Boundary terms in a cluster bound for the spinless model with two repulsions on the sodalite net at n = 1/2

Spinless fermions move on an infinite three-dimensional lattice with sites A, B, C, D, E and F in each cell. Each cell's bonds, with the far end's cell offset in brackets, are of two types:
  α: A–B, A–C, B–D, C–E, D–F, E–F, A–E(1,0,0), B–F(1,0,0), C–B(0,1,0), E–D(0,1,0), D–A(0,0,1), F–C(0,0,1), with t = 1, V = 3
  β (farther pairs): A–F(1,0,0), B–E(1,0,0), C–D(0,1,0), E–B(0,1,0), D–C(0,0,1), F–A(0,0,1), with t = 0, V = 2.25
Each site has six bonds.

  H = Σ_bonds [−t T_ij + V q_i q_j],

with T_ij = c†_i c_j + h.c. and q_i = n_i − ½. There are n = 1/2 fermions per site, or 3 per cell, and e is the ground-state energy per site.

Take the cluster A000 B000 C000 C100 E100 F100 B110 D110, with sites numbered 1 to 8 in that order. Sites are named by position, so B100 is site B of cell (1,0,0). Which equalities between the means of equivalent operators raise its lower bound on e most, once the weights of H's own terms are optimized?

Bounds are rounded outwards (lower ones down, upper ones up). Gaps and percentages come from the printed numbers.

Averaging a ground state over the lattice's symmetries keeps its energy and gives equivalent terms equal means. All sites are equivalent. So if a cluster operator h has the same total coefficient, for each type of term, as one cell of H, then 6e = ⟨h⟩, which is at least the lowest level λ of h over all sectors of particle number. Particle–hole symmetry makes a chemical potential unnecessary. A cluster's means refer to the lowest state of h, or to a mixture if there are several. The cluster has the bonds α 12 13 15 26 45 47 56 58 78, β 16 25 48 57. Equal weights give
  h = −(4/3)(T_12 + T_13 + T_15 + T_26 + T_45 + T_47 + T_56 + T_58 + T_78) + 4(q_1 q_2 + q_1 q_3 + q_1 q_5 + q_2 q_6 + q_4 q_5 + q_4 q_7 + q_5 q_6 + q_5 q_8 + q_7 q_8) + 3.375(q_1 q_6 + q_2 q_5 + q_4 q_8 + q_5 q_7),
and e ≥ −1.6919. The largest sector has 70 states. Some of the means that should agree are (uncertified)
  T_12 0.274, T_13 0.801, T_15 0.230, T_26 0.861, T_45 0.391, T_47 0.555, T_56 0.297, T_58 0.391, T_78 0.555;
  q_1 q_2 −0.068, q_1 q_3 −0.222, q_1 q_5 −0.103, q_2 q_6 −0.209, q_4 q_5 −0.126, q_4 q_7 −0.142, q_5 q_6 −0.074, q_5 q_8 −0.126, q_7 q_8 −0.142.
The optimized weights round to
  h = −0.43 T_12 − 0.41 T_13 − 2.45 T_15 − 0.45 T_26 − 4.91(T_45 + T_58)/2 − 0.94(T_47 + T_78)/2 − 2.41 T_56 + 2.11 q_1 q_2 − 0.24 q_1 q_3 + 8.65 q_1 q_5 + 1.35 q_2 q_6 + 14.92(q_4 q_5 + q_5 q_8)/2 + 1.55(q_4 q_7 + q_7 q_8)/2 + 7.66 q_5 q_6 + 3.66 q_1 q_6 + 4.13 q_2 q_5 + 2.94 q_4 q_8 + 2.77 q_5 q_7.
With 0, 1, 2, … fermions the lowest levels are about 12.37, −8.33, −8.840, −8.846, −8.846, −8.846, −8.840, −8.33, 12.37. The proved minimum gives e ≥ −8.8463/6 ≥ −1.4744. A separate certificate, not shown, has less rounded coefficients, and its own minimum over all particle numbers gives −1.4743.

Upper bounds come from trial states. Uncorrelated sites, filled at random, have energy 0. A Hartree–Fock state in a doubled cell (densities that differ by up to 0.76 on equivalent sites) gives e ≤ −1.2991. Separate rods holding 2/3 of the bonds, in matrix-product states of bond dimension 50, give e ≤ −1.1799. A gap is the distance from a lower bound to −1.2991, relative to the energy 1.2991 gained over the uncorrelated sites.

If operators O₁ and O₂ are equivalent in the lattice, a multiple of O₁ − O₂ may be added to h, and the best one forces ⟨O₁⟩ = ⟨O₂⟩. For the five types of operator whose means disagree most, among simple ones on up to three orbitals, imposing just the most violated relation gives
  T_17 − T_67, with mean 0.109: e ≥ −1.4735;
  q_3 T_16 − q_1 T_57, with mean 0.070: e ≥ −1.4699;
  q_3 T_25 − q_6 T_48, with mean 0.048: e ≥ −1.4719;
  q_1 q_7 − q_3 q_6, with mean 0.033: e ≥ −1.4734;
  q_6 T_35 − q_7 T_14, with mean 0.032: e ≥ −1.4724.
Each step below makes such trials and keeps the best, reoptimizing all coefficients. An arrow is a translation, and ~ another symmetry.
step | O₁ | O₂ | their sites | ⟨O₁⟩, ⟨O₂⟩ before | both after | lower bound | its rise as a share of the starting gap
1 | q_3 T_16 | q_1 T_57 | C000 A000 F100 ~ A000 E100 B110 | 0.126, 0.056 | 0.063 | −1.4699 | 2.5%
2 | q_3 T_25 | q_6 T_48 | C000 B000 E100 ~ F100 C100 D110 | −0.026, −0.102 | −0.046 | −1.4639 | 3.4%
3 | q_7 T_48 | q_5 T_48 | B110 C100 D110 ~ E100 C100 D110 | −0.006, −0.047 | −0.037 | −1.4599 | 2.3%
4 | q_5 T_23 | q_2 T_35 | E100 B000 C000 ~ B000 C000 E100 | 0.027, −0.004 | 0.004 | −1.4585 | 0.8%
5 | q_1 q_7 | q_6 q_7 | A000 B110 ~ F100 B110 | −0.060, −0.092 | −0.070 | −1.4575 | 0.6%
6 | T_17 | T_36 | A000 B110 ~ C000 F100 | −0.194, −0.256 | −0.212 | −1.4570 | 0.3%
7 | q_8 T_14 | q_5 T_23 | D110 A000 C100 ~ E100 B000 C000 | 0.026, 0.004 | 0.012 | −1.4562 | 0.5%
8 | q_1 q_8 | q_3 q_5 | A000 D110 ~ C000 E100 | 0.095, 0.076 | 0.085 | −1.4551 | 0.6%
9 | q_1 T_27 | q_4 T_27 | A000 B000 B110 ~ C100 B000 B110 | −0.008, −0.057 | −0.016 | −1.4548 | 0.2%
10 | q_3 T_25 | q_4 T_16 | C000 B000 E100 ~ C100 A000 F100 | −0.051, −0.074 | −0.055 | −1.4542 | 0.3%
11 | q_2 T_16 | q_5 T_16 | B000 A000 F100 ~ E100 A000 F100 | −0.021, −0.038 | −0.034 | −1.4534 | 0.5%
12 | q_1 T_35 | q_1 T_23 | A000 C000 E100 ~ A000 B000 C000 | −0.077, −0.096 | −0.080 | −1.4526 | 0.5%

At step 2 the largest mismatch, 0.135 between T_36 and T_67, would have gained 0.0011, against 0.0060 for the one kept.

Optimizing the weights of H's terms imposes 19 relations and gives −1.4743. Whole families add to that:
family | more relations | lower bound | share of that gap closed
+ q_k T_ij | 47 | −1.4494 | 14%
+ q_i q_j | 9 | −1.4618 | 7.1%
+ T_ij | 4 | −1.4735 | 0.5%
+ the families on up to two orbitals together | 13 | −1.4603 | 8.0%
+ the families on up to three orbitals together | 60 | −1.4456 | 16%
The single families' largest mismatches at the optimized weights are q_3 T_16 0.126 against q_1 T_57 0.056; q_1 q_7 −0.067 against q_3 q_6 −0.100; T_17 −0.191 against T_67 −0.300.
The last row took 3 s from a warm start, and the twelve chosen relations reach 76% of its gain over their starting point.

The gap 0.1465 of the best bound splits among the terms of H by the difference of their uncertified means:
term | coefficient per site | mean in the bound | in the best trial state | part of the gap
T_ij on α bonds | −2 | 0.4177 | 0.3072 | 0.221
q_i q_j on α bonds | 6 | −0.1235 | −0.1669 | −0.260
q_i q_j on β bonds | 2.25 | 0.0581 | 0.1406 | 0.186

Result: −1.4456 ≤ e ≤ −1.2991, a gap of 11%. The lower bound comes from adding the families on up to three orbitals together, by a separate certificate that is not shown.